How densely can bosons fill a Landau level with some angular momenta forbidden?

Bosons with four flavours occupy one Landau level of the infinite plane, with magnetic length 1, and m is a pair's relative angular momentum. We bound the greatest filling ν, in particles per flux quantum, at which (a) no pair has m = 0; (b) no pair has m = 0, 1 or 3; (c) no pair has m = 0, 1, 2 or 4.

Ceilings on ν are rounded up, and ratios come from the printed numbers.

The guiding centres Rⱼ have a structure factor s = ⟨|Σⱼ exp(ik·Rⱼ)|²⟩/N ≥ 0, averaged over angles and without the mean density's peak. Write x = k² and [f] = ∫s f exp(−x/2) dx. A particle has on average aₘ = 2ν − 2(−1)ᵐ + [Lₘ] ≥ 0 partners of relative angular momentum m, with Laguerre's Lₘ(x). Swapping a pair's flavours gives (−1)ᵐ, so the SU(4) generators' structure factor, also nonnegative, has moments [Lₘ]′ = 15/2 + (3/4)aₘ for even m and −15/2 − (5/4)aₘ for odd m. A nonnegative function has a nonnegative moment, and adding amplitudes until only ν is left caps ν. Interval arithmetic proves each inequality for all x ≥ 0.

(a) a₀ = 0. Halperin's state, with powers 2 (like) and 1 (unlike), reaches ν = 4/5.
W = L₀ ≥ 0

So 0 ≤ [W] = 2 − 2ν, and ν ≤ 1.0000.

(b) a₀ = a₁ = a₃ = 0. Laughlin's Π(zᵢ − zⱼ)², in one flavour, reaches ν = 1/2.
W = 0.86L₀ + 0.15L₁ − 0.02L₃ = 0.99 − 0.09x − 0.06x²/2 + 0.02x³/6 ≥ 0

x | 0.5 | 1 | 2 | 4.7 | 7.4 | 10 | 15
W | 0.938 | 0.873 | 0.717 | 0.250 | 0.032 | 0.423 | 4.140

So 0 ≤ [W] = 1.46 − 1.98ν, and ν ≤ 0.7374.

(c) a₀ = a₁ = a₂ = a₄ = 0. Halperin's state, with powers 6 (like) and 5 (unlike), reaches ν = 4/21.
W = 0.5L₀ + 0.25L₁ + 0.18L₂ + 0.08L₄ = 1.01 − 0.93x + 0.66x²/2 − 0.32x³/6 + 0.08x⁴/24 ≥ 0

x | 0.5 | 1.3 | 2 | 4 | 7.7 | 10 | 15
W | 0.621 | 0.251 | 0.097 | 0.010 | 0.784 | 4.710 | 50.06

So 0 ≤ [W] = 1.02 − 2.02ν, and ν ≤ 0.5050.

Optimized ceilings on ν follow, first from the pair constraints up to a given m, and last with one group of them left out.

Constraints | (a) | (b) | (c) | Time
m ≤ 1 | 1.0000 | – | – | <0.01 s
m ≤ 3 | 1.0000 | 0.7288 | – | 0.02 s
m ≤ 4 | – | – | 0.5001 | 0.02 s
m ≤ 5 | 1.0000 | 0.6961 | 0.5001 | 0.03 s
m ≤ 7 | 1.0000 | 0.6948 | 0.4786 | 0.06 s
m ≤ 11 | 0.9999 | 0.6935 | 0.4771 | 0.06 s
m ≤ 15 | 0.9998 | 0.6923 | 0.4771 | 0.07 s
m ≤ 19 | 0.9998 | 0.6922 | 0.4770 | 0.1 s
m ≤ 19 without aₘ ≥ 0 | 1.0001 | 0.7288 | 0.5000 | –
m ≤ 19 without the flavour channel | 1.0001 | 0.6922 | 0.4771 | –

So the greatest filling lies (a) between 4/5 and 0.9998, a ratio of 1.25; (b) between 1/2 and 0.6922, a ratio of 1.38; (c) between 4/21 and 0.4770, a ratio of 2.50. With pair constraints alone, the relaxations' optima begin with these uncertified amplitudes, where 0 means under 0.0005:

m | 0 | 1 | 2 | 3 | 4 | 5 | 6 | 7 | 8 | 9
(a) aₘ | 0 | 3.99 | 0.11 | 3.44 | 1.82 | 0.10 | 5.24 | 0 | 1.92 | 0.68
(b) aₘ | 0 | 0 | 5.52 | 0 | 0 | 0 | 0 | 5.12 | 4.58 | 0
(c) aₘ | 0 | 0 | 0 | 4.66 | 0 | 1.37 | 0 | 0 | 0 | 1.91